Spectral gap of a quantum graph with 13 vertices and 16 wires

The wires are AB, AD, BG, CJ, DI, EF, FG, FI of length 1; AG, BC, CE, DK, EL, FH, HI, HM of length 3. The Hamiltonian is −d²/dx², with ψ continuous and outgoing slopes that add up to zero at each vertex, so λ₁ = 0. Bound the gap λ₂. Which wire's length matters most?

Bounds are rounded outwards (lower ones down, upper ones up). Percentages and ratios come from the printed bounds.

Cutting CJ, DK, EL or HM disconnects the graph, so rearrangement compares it only with an interval of the same length 32 (Nicaise): λ₂ ≥ π²/1024 ≥ 0.00963.

From above, take ψ linear on each wire, with A = −1, B = −2, C = −6, D = 0, E = −3, F = 0, G = −1, H = 7, I = 1, J = −6, K = 0, L = −5, M = 12.

wire | ℓ | ∫ψ′² | ∫ψ | ∫ψ²
AB | 1 | 1 | −3/2 | 7/3
AD | 1 | 1 | −1/2 | 1/3
AG | 3 | 0 | −3 | 3
BC | 3 | 16/3 | −12 | 52
BG | 1 | 1 | −3/2 | 7/3
CE | 3 | 3 | −27/2 | 63
CJ | 1 | 0 | −6 | 36
DI | 1 | 1 | 1/2 | 1/3
DK | 3 | 0 | 0 | 0
EF | 1 | 9 | −3/2 | 3
EL | 3 | 4/3 | −12 | 49
FG | 1 | 1 | −1/2 | 1/3
FH | 3 | 49/3 | 21/2 | 49
FI | 1 | 1 | 1/2 | 1/3
HI | 3 | 12 | 12 | 57
HM | 3 | 25/3 | 57/2 | 277
all | 32 | 184/3 | 0 | 595

Its mean is zero, so λ₂ ≤ (184/3)/595 = 184/1785 ≤ 0.1031.

On all such functions, ∫ψ′² − 0.102∫ψ² has the diagonal (2.163, 2.163, 1.429, 2.163, 1.429, 3.129, 2.163, 0.694, 2.163, 0.966, 0.2313, 0.2313, 0.2313) and the off-diagonals −1.017 for ℓ = 1 and −0.3843 for ℓ = 3. Of its pivots 2.16, 1.69, 1.34, 1.54, 1.32, 2.34, 0.488, 0.566, −1.71, 0.413, 0.180, 0.139, 0.00052, one is negative, so these functions' gap exceeds 0.102. The rest of a general ψ vanishes at the vertices, adds its energy without a cross term, and costs at least π²/9. By Cauchy–Schwarz, 1/λ₂ ≤ 1/0.102 + 9/π², so λ₂ ≥ 0.09332. Dividing the wires into equal elements, the same two arguments give:

length | nodes | lower | upper | width/upper | time
1 | 29 | 0.09532 | 0.09626 | 0.98% | 2 ms
1/2 | 61 | 0.09544 | 0.09569 | 0.26% | 4 ms
1/4 | 125 | 0.095480 | 0.095539 | 0.062% | 10 ms
1/8 | 253 | 0.095488 | 0.095504 | 0.017% | 40 ms

On a wire of length ℓ, a solution of energy k² is fixed by its end values, which allows an exact count. The number of levels below k² is Σ⌊kℓ/π⌋ plus the number of negative Gaussian pivots of the vertex matrix with diagonal Σ cot kℓ and off-diagonals −1/sin kℓ.

Here every kℓ is below π, so only the pivots count.

k | pivots, A to M | count
0.30901 | 7.02, 5.47, 4.35, 5.01, 4.27, 7.62, 1.62, 1.84, −5.19, 1.38, 0.589, 0.451, 6.1×10⁻⁵ | 1
0.30902 | 7.02, 5.47, 4.35, 5.01, 4.27, 7.62, 1.62, 1.84, −5.19, 1.38, 0.589, 0.451, −3.3×10⁻⁵ | 2

The count alone gives 0.0954871 ≤ λ₂ ≤ 0.0954934, and its lower bound is 9.9 times the first one. The elements' best lower bound is sharper, so in all 0.095488 ≤ λ₂ ≤ 0.0954934.

Shortening a wire cannot lower λ₂. Here each in turn loses a length of 1/2.

wire | trial ψ at its vertices | new λ₂ ≥ | new λ₂ ≤ | change of midpoint
FH | 0, 7 | 0.10186 | 0.10187 | +6.7%
HI | 7, 1 | 0.10052 | 0.10053 | +5.3%
HM | 7, 12 | 0.10540 | 0.10541 | +10%
BC | −2, −6 | 0.097623 | 0.097624 | +2.2%
CE | −6, −3 | 0.097548 | 0.097549 | +2.2%
EF | −3, 0 | 0.10046 | 0.10047 | +5.2%
EL | −3, −5 | 0.096764 | 0.096765 | +1.3%
AB | −1, −2 | 0.096374 | 0.096376 | +0.93%
AD | −1, 0 | 0.096681 | 0.096682 | +1.2%
BG | −2, −1 | 0.096427 | 0.096429 | +0.98%
DI | 0, 1 | 0.096764 | 0.096765 | +1.3%
FG | 0, −1 | 0.096737 | 0.096739 | +1.3%
FI | 0, 1 | 0.096743 | 0.096744 | +1.3%
AG | −1, −1 | 0.095660 | 0.095661 | +0.18%
CJ | −6, −6 | 0.097640 | 0.097641 | +2.3%
DK | 0, 0 | 0.095497 | 0.095499 | +0.008%

Among these, the largest rise is 10%, for HM.